Exactly solvable pieces for the spin-2 Heisenberg model on the square-kagome lattice, J = (1/4, 1)

Spins 2 sit on the infinite square-kagome lattice (corner-sharing triangles around squares and octagons). Its 2D cell has six sites (A1, A2, B1 to B4), and B2(0,1) is B2 shifted by (0,1) cells. Each cell's twelve bonds form two symmetry classes:
class 1, J₁ = 1/4: A1–B1, A1–B2(0,1), A1–B3, A1–B4(0,1), A2–B1(−1,0), A2–B2(−1,0), A2–B3, A2–B4 (making a connected net)
class 2, J₂ = 1: B1–B2, B1–B3, B2–B4, B3–B4 (making squares)
H = Σ J Sᵢ·Sⱼ counts each bond once, with ħ = 1. Bound the ground-state energy per site, e.

Decimal bounds are rounded outwards (lower ones down, upper ones up). Gaps and percentages come from the printed numbers.

Let cₖ be the mean of ⟨S·S⟩ over class k. The classes have 4/3 and 2/3 bonds per site, so e = (1/3)c₁ + (2/3)c₂. An operator inequality on a small piece, averaged over its symmetry copies, constrains c₁ and c₂ in any state. Minimizing e under such constraints gives a lower bound. A piece's sites are numbered as listed, and a sum of spins shares its letter with its quantum number.

Single bonds allow −6 ≤ c₁, c₂ ≤ 4, so e ≥ −6, with the optimum c = (−6, −6).

Stars.
(a) On the three-arm star {B1, A1, B2, B3}, K = S₂+S₃+S₄ and T = S₁+K give S₁·K = (1/2)T(T+1) − (1/2)K(K+1) − 3, with minimum −14 at (K, T) = (6, 4) (next −12 at (5, 3), then −10 at (4, 2)). Its bonds 1–2 (class 1) and 1–3, 1–4 (class 2) give c₁ + 2c₂ ≥ −14, which the last optimum's −18 violates.
By (a), e = (1/3)(c₁ + 2c₂) ≥ −14/3, now at c = (−4, −5).

Simplices.
(b) On the triangle {A1, B1, B3}, T = S₁+S₂+S₃ gives S₁·S₂ + S₁·S₃ + S₂·S₃ = (1/2)T(T+1) − 9, with minimum −9 at T = 0 (next −8 at 1, then −6 at 2). Its bonds 1–2, 1–3 (class 1) and 2–3 (class 2) give 2c₁ + c₂ ≥ −9, which the last optimum's −13 violates.
The new optimum also rests on a piece of an earlier kind.
(c) On the two-arm star {B1, B2, B3}, K = S₂+S₃ and T = S₁+K give S₁·K = (1/2)T(T+1) − (1/2)K(K+1) − 3, with minimum −10 at (K, T) = (4, 2) (next −8 at (3, 1), then −7 at (4, 3)). Its two bonds of class 2 give 2c₂ ≥ −10, which the last optimum's −10 just meets.
By (c) and (b), e = (1/4)(2c₂) + (1/6)(2c₁ + c₂) ≥ −5/2 − 3/2 = −4, now at c = (−2, −5).

Complete multipartite pieces.
(d) On the square {B1, B4, B2, B3} (opposite corners first), K = S₁+S₂, L = S₃+S₄ and T = K+L give K·L = (1/2)T(T+1) − (1/2)L(L+1) − (1/2)K(K+1), with minimum −20 at (K, L, T) = (4, 4, 0) (next −19 at (4, 4, 1)). Its four bonds of class 2 give 4c₂ ≥ −20, which the last optimum's −20 just meets.
They gain nothing, as c = (−2, −5) still satisfies the one inequality kept for these pieces.

Pieces with weighted inner bonds.
(e) On the tailed triangle {B1, B2, A1, B3}, K = S₃+S₄, L = S₂+K and T = S₁+L give 3S₁·L + 2S₃·S₄ = (3/2)T(T+1) − (3/2)L(L+1) + K(K+1) − 21, with minimum −36 at (K, L, T) = (2, 4, 2) and (3, 5, 3) (next −34 at (1, 3, 1) and (4, 6, 4)). Its bonds 1–3, 3–4 (class 1) and 1–2, 1–4 (class 2), counted with their weights, give 5c₁ + 6c₂ ≥ −36, which the last optimum's −40 violates.
By (c) and (e), e = (2/15)(2c₂) + (1/15)(5c₁ + 6c₂) ≥ −4/3 − 12/5 = −56/15, now at c = (−6/5, −5).

Trial states give upper bounds.
Point the spins in a plane, with A1 at 0°, A2 at 0°, B1 at 105°, B2 at 270°, B3 at 270°, B4 at 105° in every cell. Then c₁ = 2cos 90° + 2cos 105° and c₂ = 4cos 165°, so e ≤ −2.7483.
Or isolate the square {B1, B4, B2, B3}, repeated in every cell, and leave the other two spins unpolarized. Rotation-averaged ground states make all other bonds vanish. On {B1, B4, B2, B3}, the levels are those of (d). So e ≤ (−20)/6 = −10/3 < −3.3333.

Each row keeps the pieces above it, except in the last column. Gaps run from the exact fractions above to the −10/3 of the product of pieces, relative to its magnitude.
pieces added | inequalities kept for these pieces (the strongest for each left side) | e ≥ | gap | e ≥ from these and single bonds
single bonds | 4 | −6.0000 | 80% | −6.0000
stars | 5 | −4.6667 | 40% | −4.6667
simplices | 1 | −4.0000 | 20% | −4.5000
complete multipartite pieces | 1 | −4.0000 | 20% | −5.3334
pieces with weighted inner bonds | 31 | −3.7334 | 12% | −4.0000
The last column also rests on:
  for simplices, e = (1/2)c₂ + (1/6)(2c₁ + c₂) ≥ −3 − 3/2 = −9/2
  for complete multipartite pieces, e = (1/3)c₁ + (1/6)(4c₂) ≥ −2 − 10/3 = −16/3
  for pieces with weighted inner bonds, e = (4/15)c₂ + (1/15)(5c₁ + 6c₂) ≥ −8/5 − 12/5 = −4
Of the inequalities kept in all rows together, 33 aren't printed above, as no bound in the table needs them.

So −3.7334 ≤ e ≤ −3.3333. The product of pieces, with c = (0, −5), leaves slack 0 in (c) and 6 in (e). Multiplied by 2/15 and 1/15, that is 0% and 100% of the gap of 2/5. With e ≤ −10/3, the inequalities above force −2.667 ≤ c₁ ≤ 0.000; −5.000 ≤ c₂ ≤ −3.666.

Varying J₁ alone also uses:
  8c₁ + 2c₂ ≥ −28, from weights 2 (1–2, 1–3, 1–4, 1–5) and 1 (2–3, 4–5) on the bow tie {A1, B1, B3, B2(0,1), B4(0,1)}
  12c₁ + 4c₂ ≥ −42, from weights 3 (1–2, 1–3, 1–4, 1–5) and 2 (2–3, 4–5) on the bow tie {A1, B1, B3, B2(0,1), B4(0,1)}
  10c₁ + 6c₂ ≥ −42, from weights 3 (1–2, 1–3, 1–4, 1–5) and 2 (2–3, 4–5) on the bow tie {B1, A1, B3, B2, A2(1,0)}
The bound is then a broken line:
J₁ | optimal c | e ≥
0 to 5/6 | (−6/5, −5) | −10/3 − (8/5)J₁
5/6 to 3/2 | (−21/8, −21/8) | −7/4 − (7/2)J₁
3/2 to 2 | (−7/2, 0) | −(14/3)J₁